Two qubits with XY exchange, and one mode with transverse coupling

With Pauli matrices X, Y, Z and an untruncated oscillator a, in units of a's quantum,
H = Z₁ + Z₂ + 0.5(X₁X₂ + Y₁Y₂) + a†a + 0.8X₁(a + a†).
Bound the ground energy E from below, by sums of squares and by constraints on the ground state's moments.

Bounds are rounded outwards (lower ones down, upper ones up). Gaps and percentages come from the printed numbers, unless stated otherwise.

H is real and commutes with Z₁Z₂(−1)^(a†a). A Ritz state with up to 10 quanta gives E ≤ −2.28534217, which is S ≈ 0.285 below the uncoupled level at −2.000. Dropping the square A†A with A = 0.8X₁ + a leaves −0.64 + Z₁ + Z₂ + 0.5(X₁X₂ + Y₁Y₂), so E ≥ −2.6400, a gap of 1.2 S.

Any other squares A†A may be dropped too, if what remains acts on the qubits alone. Letting A combine a, a† and qubit operators of the same symmetry gives −2.3242, closing 89% of that gap. Further terms in A, the best pair first, with the runners-up in brackets:
Z₁Z₂a and Z₁Z₂a†: −2.2913, 98% closed (in their place, the pair with Z₁a would reach about −2.2924 and that with Y₁Y₂a −2.3047).

Pruned and rounded, such a certificate is H = R + Σ Qᵢⱼvᵢ†vⱼ, with Q positive semidefinite and given by its lower triangle:
v = (X₁, X₂, iY₁Z₂, iZ₁Y₂, a, a†, Z₁Z₂a, Z₁Z₂a†),
Q = [0.568; 0.111, 0.052; 0.492, 0.139, 0.568; 0.139, 0.04, 0.111, 0.052; 0.297, −0.037, 0.103, 0.037, 0.468; 0.103, 0.037, 0.103, 0.037, 0, 0.032; 0.103, 0.037, 0.297, −0.037, −0.031, 0, 0.468; 0.103, 0.037, 0.103, 0.037, 0, 0.031, 0, 0.032].
Expanding reproduces H's terms with oscillators, here up to adjoints:
X₁a: 0.297 + 0.103 + 0.297 + 0.103 = 0.8
a†a: 0.468 + 0.032 + 0.468 + 0.032 = 1
X₂a: −0.037 + 0.037 − 0.037 + 0.037 = 0
iY₁Z₂a: −0.103 + 0.103 − 0.103 + 0.103 = 0
iZ₁Y₂a: −0.037 + 0.037 − 0.037 + 0.037 = 0
Z₁Z₂a†a: −2·0.031 + 2·0.031 = 0
What remains is R = −1.304 + Z₁ + Z₂ + 0.056(X₁X₂ − Y₁Y₂) + 1.002Z₁Z₂, whose lowest eigenvalue gives E ≥ −2.306. This short version closes 94% of the first gap.

Allowing every A that is linear in the oscillator is the same as minimizing ⟨H⟩ over moments of degree 2 with all ⟨A†A⟩ ≥ 0, and gives −2.2890. An eigenstate also has ⟨[H, O]⟩ = 0, which that optimum violates. Of the most violated cases, these four gain most, with shares from unrounded bounds:
[H, iX₁Y₂a†a] = 0.8i(Y₂a − Y₂a†) + Z₁a†a − Z₂a†a + 2(X₁X₂a†a − Y₁Y₂a†a) has the mean 0.099. Imposed alone, it closes 58% of what is left.
[H, X₁X₂a²] = −1.6X₂a − 2X₁X₂a² + 2i(X₁Y₂a² + Y₁X₂a²) has the mean −0.16. Imposed alone, it closes 48% of what is left.
[H, X₁Z₂a] = −0.8Z₂ − iY₂a − X₁Z₂a + 2iY₁Z₂a has the mean −0.046. Imposed alone, it closes 32% of what is left.
[H, Z₁X₂a] = −0.8iY₁X₂ − iY₁a − Z₁X₂a + 2iZ₁Y₂a − 1.6i(Y₁X₂a² + Y₁X₂a†a) has the mean 0.062. Imposed alone, it closes 31% of what is left.
A ground state has ⟨O†[H, O]⟩ ≥ 0 as well, since O cannot lower its energy. One case limits the fourth moment:
O = a²: ⟨1.6X₁a†²a + 2a†²a²⟩ ≤ 0.

In the table O runs over the products whose commutator fits the degree, and ⟨Oᵢ†[H, Oⱼ]⟩ is a positive matrix.
constraints | moments | lower bound | gap/S | time
degree 2: squares | 27 | −2.2890 | 0.013 | 10 ms
and [H, O] | 27 | −2.285373 | 1.1e-4 | 20 ms
and O†[H, O] | 27 | −2.28534219 | 7.0e-8 | 60 ms
degree 4: squares alone | 65 | −2.2890 | 0.013 | 50 ms
and O†[H, O] for O = a² | 65 | −2.285404 | 2.2e-4 | 30 ms
and [H, O] | 65 | −2.28534312 | 3.3e-6 | 40 ms
and O†[H, O] | 65 | −2.28534219* | 7.0e-8 | 0.1 s
*Proved, but the solver was too inaccurate to tell whether these constraints give more.
Squares of degree 4 alone gain nothing, as their quartic terms cannot cancel. The solver's residuals are bounded with the ground state's ‖aᵏψ‖ ≤ 0.8ᵏ, which follows from taking those powers for O. Maximizing ⟨H⟩ under the last row's constraints gives E ≤ −2.2853421 with no trial state.

With ⟨H⟩ held below the Ritz bound, the sixth row encloses these moments of the equal mixture of ground states:
moment | first row's optimum (uncertified) | proved
⟨Z₁⟩ | −0.771 | [−0.7772, −0.7770]
⟨Z₂⟩ | −0.975 | [−0.9716, −0.9715]
⟨X₁X₂⟩ | −0.124 | [−0.1248, −0.1247]
⟨Y₁Y₂⟩ | −0.022 | [−0.0276, −0.0274]
⟨X₁a⟩ | −0.443 | [−0.4239, −0.4238]
⟨a²⟩ | 0.354 | [0.3390, 0.3392]
⟨a†a⟩ | 0.238 | [0.2176, 0.2177]